Is Seidl's plan optimal for four electrons with a softened Coulomb repulsion?

On a continuous line, the unit cells from x = 0 to 10 have constant densities ρ = A 0.6, B 0.2, C 0.3, D 0.7, E 0.25, F 0.4, G 0.55, H 0.55, J 0.2, K 0.25. Pairs at distance d repel with w = 1/√(d² + 2.25). V is the least mean repulsion of any plan, a joint distribution of the 4 positions with density ρ.

Bounds on V are rounded outwards (lower ones down, upper ones up), and percentages come from the printed numbers. Numbers after “at least” are rounded down, and those after “within” up, as is the constant κ.

With ∫xρ = 18.9 and ∫x²ρ ≈ 119.73, the mean d² of a pair is at most (2/3)(119.73 − 357.21/4) ≈ 20.3, which would need a fixed centre of mass. As w is falling and convex in d², V ≥ 1.263.

The running totals of ρ are 0.6, 0.8, 1.1, 1.8, 2.05, 2.45, 3, 3.55, 3.75, 4. Seidl's plan puts particles where they reach t, t + 1, t + 2 and t + 3, for t uniform in (0, 1), moving linearly through
t | positions | repulsion, at the unrounded positions
0 | 0, 2.67, 4.8, 7 | 1.642
0.05 | 0.08, 2.83, 5, 7.09 | 1.643
0.1 | 0.17, 3, 5.13, 7.18 | 1.647
0.45 | 0.75, 3.5, 6, 7.82 | 1.627
0.55 | 0.92, 3.64, 6.18, 8 | 1.623
0.6 | 1, 3.71, 6.27, 8.25 | 1.589
0.75 | 1.75, 3.93, 6.55, 9 | 1.580
0.8 | 2, 4, 6.64, 9.2 | 1.592
1 | 2.67, 4.8, 7, 10 | 1.594
Integrating over t gives V ≤ 1.614495. The plan would be optimal if w were convex in d, but w is concave below d ≈ 1.06. The tangent at d = 1.91 stays under w down to 0, and using it on that stretch makes w convex and gives V ≥ 1.614455. The two differ because neighbours come within 1.82.

A plan on cell centres becomes a continuous one, with the same distances, when all particles slide together across their cells. This one gives V ≤ 1.639:
probability | cells | d | repulsion, rounded
0.05 | ACEH | 2, 4, 7, 2, 5, 3 | 0.400 + 0.234 + 0.140 + 0.400 + 0.192 + 0.298 = 1.664
0.05 | ACFH | 2, 5, 7, 3, 5, 2 | 0.400 + 0.192 + 0.140 + 0.298 + 0.192 + 0.400 = 1.622
0.35 | ADFH | 3, 5, 7, 2, 4, 2 | 0.298 + 0.192 + 0.140 + 0.400 + 0.234 + 0.400 = 1.664
0.1 | ADGH | 3, 6, 7, 3, 4, 1 | 0.298 + 0.162 + 0.140 + 0.298 + 0.234 + 0.555 = 1.687
0.05 | ADGJ | 3, 6, 8, 3, 5, 2 | 0.298 + 0.162 + 0.123 + 0.298 + 0.192 + 0.400 = 1.473
0.15 | BDGJ | 2, 5, 7, 3, 5, 2 | 0.400 + 0.192 + 0.140 + 0.298 + 0.192 + 0.400 = 1.622
0.05 | BDGK | 2, 5, 8, 3, 6, 3 | 0.400 + 0.192 + 0.123 + 0.298 + 0.162 + 0.298 = 1.473
0.2 | CEGK | 2, 4, 7, 2, 5, 3 | 0.400 + 0.234 + 0.140 + 0.400 + 0.192 + 0.298 = 1.664

For a lower bound, take any plan and round each coordinate up or down at random, independently and without bias, to a mesh of spacing h. That adds a variance of h²/6 on average, so if w″ ≤ κ the repulsion rises by at most κh²/6 for each pair, or κh² in all. Here w″ peaks at d² = 3.375, and κ = 0.06 suffices. Whatever the plan, each cell's weight goes equally to its ends, giving node occupations m. So for any potential u on the nodes, the rounded plan costs at least the mesh bound, Σmu + min(repulsion − Σu), minimized over all their configurations. For h = 1, with an optimal u rounded:
x = 0, 1, 2, 3, 4, 5, 6, 7, 8, 9, 10: m = 0.3, 0.4, 0.25, 0.5, 0.475, 0.325, 0.475, 0.55, 0.375, 0.225, 0.125; u = 0, 0.149, 0.31, 0.471, 0.513, 0.543, 0.566, 0.524, 0.31, 0.149, 0
Rounded down, Σmu is 1.4995 and the minimum is 0.1249, with particles at 1, 3, 6 and 8.

Finer meshes, with upper bounds from sliding plans across cells of side h (the best of which stands for V in gap/V), give
h | nodes | mesh bound | κh², rounded up | V ≥ | V ≤ | gap/V | time
1 | 11 | 1.624 | 0.060 | 1.564 | 1.639 | 4.6% | 0.02 s
1/2 | 21 | 1.6166 | 0.0150 | 1.6016 | 1.6214 | 1.2% | 0.03 s
1/4 | 41 | 1.6151 | 0.0038 | 1.6113 | 1.6161 | 0.30% | 0.2 s
1/8 | 81 | 1.61464 | 0.00094 | 1.61370 | 1.61492 | 0.076% | 1 s
1/16 | 161 | 1.614533 | 0.000235 | 1.614298 | 1.614596 | 0.018% | 13 s

The best of these bounds are 1.614455 ≤ V ≤ 1.614495, so Seidl's plan is within 0.0025%, but not proved optimal. Changing the range in w = 1/√(d² + s), and taking the better of the mesh h = 1/8 and the bounds from Seidl's plan:
s | V ≥ | V ≤ | Seidl's plan | which is
0.25 | 1.8155 | 1.8156 | 1.8156 | optimal, as the tangent at d = 0.64 leaves w unchanged at all its distances
1 | 1.7291 | 1.7292 | 1.7292 | optimal, as the tangent at d = 1.28 leaves w unchanged at all its distances
6.25 | 1.375426 | 1.375801 | 1.376089 | too high by at least 0.020%
20.25 | 1.007548 | 1.007660 | 1.012897 | too high by at least 0.51%